Weighted clusters for a compass-type model on the bond-decorated body-centred cubic lattice, K = −1

Spins 1/2 with Pauli matrices σ = (X, Y, Z) sit on the infinite body-centred cubic lattice with an extra site on every bond. Its 3D cell has five sites (A, B1 to B4), and B1(0,1,0) is B1 shifted by (0,1,0) cells. Each cell's eight bonds are equivalent, with K = −1: x-bonds A–B1(0,1,0), A–B2, A–B3, A–B4; y-bonds A–B1, A–B2(−1,0,0), A–B3(0,0,−1), A–B4(1,1,1).
H = Σ K σᵞᵢσᵞⱼ counts each bond once. Here γ is the bond's own axis. Bound the ground-state energy per site, e.

Bounds are rounded outwards (lower ones down, upper ones up). Gaps and percentages come from the printed numbers.

Let k be the mean of ⟨σᵞσᵞ⟩ over the bonds. Then e = −1.6 k. A symmetry that permutes the bonds' axes permutes X, Y and Z with them, by a rotation that includes time reversal if the permutation is odd. A site's half of its bonds splits by axis into anticommuting sums, with norms (2, 2) at A and (0.5, 0.5) at B1. Their squares add, so e ≥ −(1/5)√(2² + 2²) − (4/5)√(0.5² + 0.5²) ≥ −1.1314.

Any state bounds e from above. These repeat a unit along the given cell vectors, perhaps with commuting or disjoint gates on top, so that interval arithmetic can evaluate them on the infinite lattice.
optimized unit | repeated by | e ≤
five unentangled spins | (1,0,0) (0,1,0) (0,0,1) | −0.8 + 10⁻⁶
five spins with 8 commuting gates exp(−iθSᶻSᶻ), one a bond, in local axes | (1,0,0) (0,1,0) (0,0,1) | −0.8827
one 15-site cluster | (1,1,2) (1,0,0) (0,1,−1) | −0.8495
one 15-site cluster joined by three 4-site gates | (1,1,2) (1,0,0) (0,1,−1) | −0.8932

For Anderson's cluster bound, spread one cell's total coupling, −8 for k, over the matching terms in a cluster, to make an operator W. Averaged over its symmetry copies, ⟨W⟩ = 5e in the ground state, so e ≥ λ/5 for its lowest eigenvalue λ. The weights can be tuned, and other terms added with weights that cancel over equivalent places, since neither changes that average. These are six of 44 clusters tried with tuned weights, each the best trade-off of bound and simplicity in its size range, except IV, picked as a weaker contrast:
I, B1 with its two neighbours and two further sites: B1, A, A(0,−1,0), B1(0,1,0), B1(0,−1,0)
II, B1 with its two neighbours and four further sites: B1, A, A(0,−1,0), B1(0,1,0), B1(0,−1,0), A(0,1,0), A(0,−2,0)
III, B1 with its two neighbours and six further sites: B1, A, A(0,−1,0), B1(0,1,0), B1(0,−1,0), A(0,1,0), A(0,−2,0), B1(0,2,0), B1(0,−2,0)
IV, A with its eight neighbours: A, B1, B2, B3, B4, B1(0,1,0), B2(−1,0,0), B3(0,0,−1), B4(1,1,1)
V, an octagon with three of its 24 neighbours: A, B1, A(0,−1,0), B2(−1,−1,0), A(−1,−1,0), B4(0,0,1), A(0,0,1), B3, B1(−1,0,0), B1(0,0,1), B2(0,0,1)
VI, an octagon with four of its 24 neighbours and two further sites: A, B1, A(0,−1,0), B2(0,−1,0), A(1,−1,0), B1(1,0,0), A(1,0,0), B2, B3(1,0,0), B4(1,0,0), B3(0,−1,−1), B4(1,0,1), A(1,0,1), A(0,−1,−1)

The table has certified lower bounds on e, with the number of free weights in brackets. The gap is from a row's best bound to the best trial state's energy, relative to that energy's magnitude, 0.8932.
cluster | sites | bonds | equal weights | tuned weights | added pair terms | added four-site terms | gap | seconds
I | 5 | 4 | −1.0929 | −1.0667 (1) | −1.0667 (4) | none free | 19% | 0.1
II | 7 | 6 | −1.0740 | −1.0453 (2) | −1.0453 (14) | −1.0453 (64) | 17% | 0.5
III | 9 | 8 | −1.0628 | −1.0356 (3) | −1.0356 (30) | not run | 16% | 0.6
IV | 9 | 8 | −1.1314 | none free | none free | none free | 27% | 0.3
V | 11 | 11 | −1.0464 | −1.0099 (10) | −1.0091 (138) | not run | 13% | 30
VI | 14 | 16 | −0.9901 | −0.9834 (1) | −0.9834 (12) | not run | 10% | 15
On VI, tuned weights close 6.9% of the gap from −0.9901 and added pair terms none. The 7 sites of II beat the 9 of IV by 0.0861.

Number the sites of VI from 1 to 14. Each row's terms share its weight evenly.
for | terms | equal weight | mean in a ground state of that W | tuned weight
k | 1–2, 1–8, 4–5, 5–6, 9–13, 10–14, 11–14, 12–13 | −4 | 0.652 | −3.1
k | 2–3, 3–4, 3–11, 3–12, 6–7, 7–8, 7–9, 7–10 | −4 | 0.585 | −4.9
Equal weights let k be 0.585 on 2–3 but 0.652 on the equivalent 1–2. Tuning gives these two terms the weights −0.61 and −0.39, and both means become 0.615 in a mixture of the tuned W's lowest states. With these rounded weights, interval Cholesky factorization proves W ≥ −4.9170, so e ≥ −0.9834.

So −0.9834 ≤ e ≤ −0.8932, which is 0.0932 to 0.1834 below the unentangled state's −0.8. Diagonalizing 10 sites with periods (1,1,0) (1,0,1) (0,1,1) gives an uncertified −0.9129.